Certifying the spin gap of an acyclic C₉H₁₁ cation in the Pariser–Parr–Pople model

The neutral parent is C₉H₁₁, with the SMILES [CH2]C(=C)C=CC=CC=C. Its nine carbons, numbered in that order, have one π orbital each, and the eight bonds are 1–2–3, 4–5–6–7–8–9 and 2–4. The Hamiltonian is H = −t Σ hᵢⱼ + U Σ nᵢ↑nᵢ↓ + Σ Vᵢⱼ(nᵢ − 1)(nⱼ − 1), where hᵢⱼ = Σσ (c†ᵢσ cⱼσ + h.c.) hops along a bond. Here t = 2.4 eV and U = 8 eV. The geometry is idealized as flat, with bonds of 1.4 Å and 120° angles; 1–2–4–5, 2–4–5–6, 4–5–6–7, 5–6–7–8 and 6–7–8–9 are trans. The last sum has each pair of atoms once. At r Å apart, Vᵢⱼ is the screened form U/(2√(1 + 0.6117r²)) rounded to 0.01 eV, which at the shortest distances gives 2.70 eV at 1.40 Å, 1.87 eV at 2.42 Å and 1.66 eV at 2.80 Å.

For eight π electrons in this finite lattice model, E(S) is the lowest energy with total spin S. Which spin lies lowest, and by how much?

Bounds are rounded outwards (lower ones down, upper ones up). Gaps and ratios come from the rounded numbers.

The Hückel levels are ±4.7078, ±3.9911, ±2.6667, ±0.9364 and 0 eV, so eight free electrons close a shell below a gap of 0.9364 eV. Atom by atom, the frontier orbitals are (0.25, 0.10, 0.25, −0.46, −0.28, 0.35, 0.42, −0.19, −0.49) at −0.9364 eV and (0.71, 0, −0.71, 0, 0, 0, 0, 0, 0) at 0 eV. The table has the first four of the five possible spins.

S | multiplets | free electrons | E(S) ≤ (Lanczos vector)
0 | 5,292 | −24.60 | −16.865
1 | 7,560 | −23.67 | −16.980
2 | 2,700 | −20.06 | −14.610
3 | 315 | −13.41 | −10.200

The trial states suggest Δ = E(0) − E(1) ≈ 0.115 eV, but a positive lower bound on Δ needs a lower bound on E(0) above −16.980 eV. We minimize ⟨H⟩ over moments for which ⟨A†B⟩ is a positive semidefinite matrix, and verify the dual solution in interval arithmetic. The sector enters as ⟨A†Z⟩ = 0 for Z = Σnᵢ − 8 and the total Sᶻ − S and S⁺, which annihilate a multiplet's top state. Rung 0 draws A and B from 1, cᵢσ, nᵢ, nᵢ↑nᵢ↓, cᵢ↑cᵢ↓ and the spins Sᵢ, and each later rung adds a family, all together with adjoints, spin-rotated images and i ↔ j.

rung | added | moments | seconds | E(0) ≥ | E(1) ≥ | Δ ≥ | Δ ≤
0 | – | 270 and 495 | 0.3 | −24.715 | −24.194 | −7.735 | 7.329
1 | nᵢ↓cᵢ↑ on the 9 atoms | 378 and 711 | 0.4 | −19.540 | −18.864 | −2.560 | 1.999
2 | c†ᵢσ cⱼσ′ and cᵢσ cⱼσ′ on the 8 bonds | 746 and 1695 | 4.3 | −18.340 | −17.824 | −1.360 | 0.959
3 | Sᶻᵢcⱼ↑ + S⁻ᵢcⱼ↓ on the 8 bonds | 1050 and 2303 | 7.5 | −17.885 | −17.583 | −0.905 | 0.718
4 | nᵢcⱼ↑ on the 8 bonds | 1522 and 3263 | 18 | −17.786 | −17.460 | −0.806 | 0.595

No rung proves Δ > 0: the last leaves 0.921 eV between the bounds on E(0), which is 8.0 times the expected gap. The differences of each rung's two lower bounds, −0.676, −0.516, −0.302 and −0.326 eV from rung 1 on, are only estimates, and rungs 1, 2, 3 and 4 have the sign opposite to the trial states'.

Fixing Sᶻ = 0 alone could never prove this order, since the triplet has such a component too. At rung 2 the bound with no condition on the spin is −18.451 eV, against −18.340 eV for S = 0.

Some uncertified moments at rung 4, beside the trial states', are:

moment | S = 0, optimum | S = 0, trial | S = 1, optimum | S = 1, trial
⟨Sᶻ₁⟩ | 0.000 | 0.000 | 0.305 | 0.333
⟨Sᶻ₂⟩ | 0.000 | 0.000 | −0.043 | −0.071
⟨Sᶻ₃⟩ | 0.000 | 0.000 | 0.310 | 0.333
⟨Sᶻ₄⟩ | 0.000 | 0.000 | 0.107 | 0.129
⟨Sᶻ₅⟩ | 0.000 | 0.000 | 0.036 | 0.015
⟨Sᶻ₆⟩ | 0.000 | 0.000 | 0.050 | 0.031
⟨Sᶻ₇⟩ | 0.000 | 0.000 | 0.090 | 0.106
⟨Sᶻ₈⟩ | 0.000 | 0.000 | −0.011 | −0.034
⟨h₁₂⟩ | 1.138 | 1.132 | 1.066 | 1.089
⟨h₂₃⟩ | 1.130 | 1.113 | 1.060 | 1.087
⟨h₂₄⟩ | 0.887 | 0.881 | 0.990 | 0.946
⟨h₄₅⟩ | 1.291 | 1.420 | 1.190 | 1.214
⟨h₅₆⟩ | 1.097 | 0.950 | 1.151 | 1.178
⟨h₆₇⟩ | 1.205 | 1.409 | 1.155 | 1.192
⟨h₇₈⟩ | 1.077 | 0.874 | 1.112 | 1.052
⟨h₈₉⟩ | 1.376 | 1.561 | 1.355 | 1.432
electrons per orbital at −2.6667 | 1.845 | 1.854 | 1.823 | 1.879
electrons per orbital at −0.9364 | 1.306 | 1.702 | 1.023 | 0.989
electrons per orbital at 0.0000 | 0.688 | 0.198 | 0.951 | 1.000
electrons per orbital at 0.9364 | 0.147 | 0.213 | 0.186 | 0.097

For the plain Hubbard model on the same graph, in units of t, the first rungs give these lower bounds on Δ.

model | E(1) ≤ | E(0) ≤ | difference | rung 1 | rung 2 | rung 3
Hubbard, U = 1t | −8.416 | −8.569 | −0.153 | −0.381 | −0.293 | −0.211
Hubbard, U = 2t | −7.258 | −7.258 | 0.000 | −0.641 | −0.458 | −0.262
Hubbard, U = 4t | −5.655 | −5.542 | 0.113 | −1.071 | −0.782 | −0.458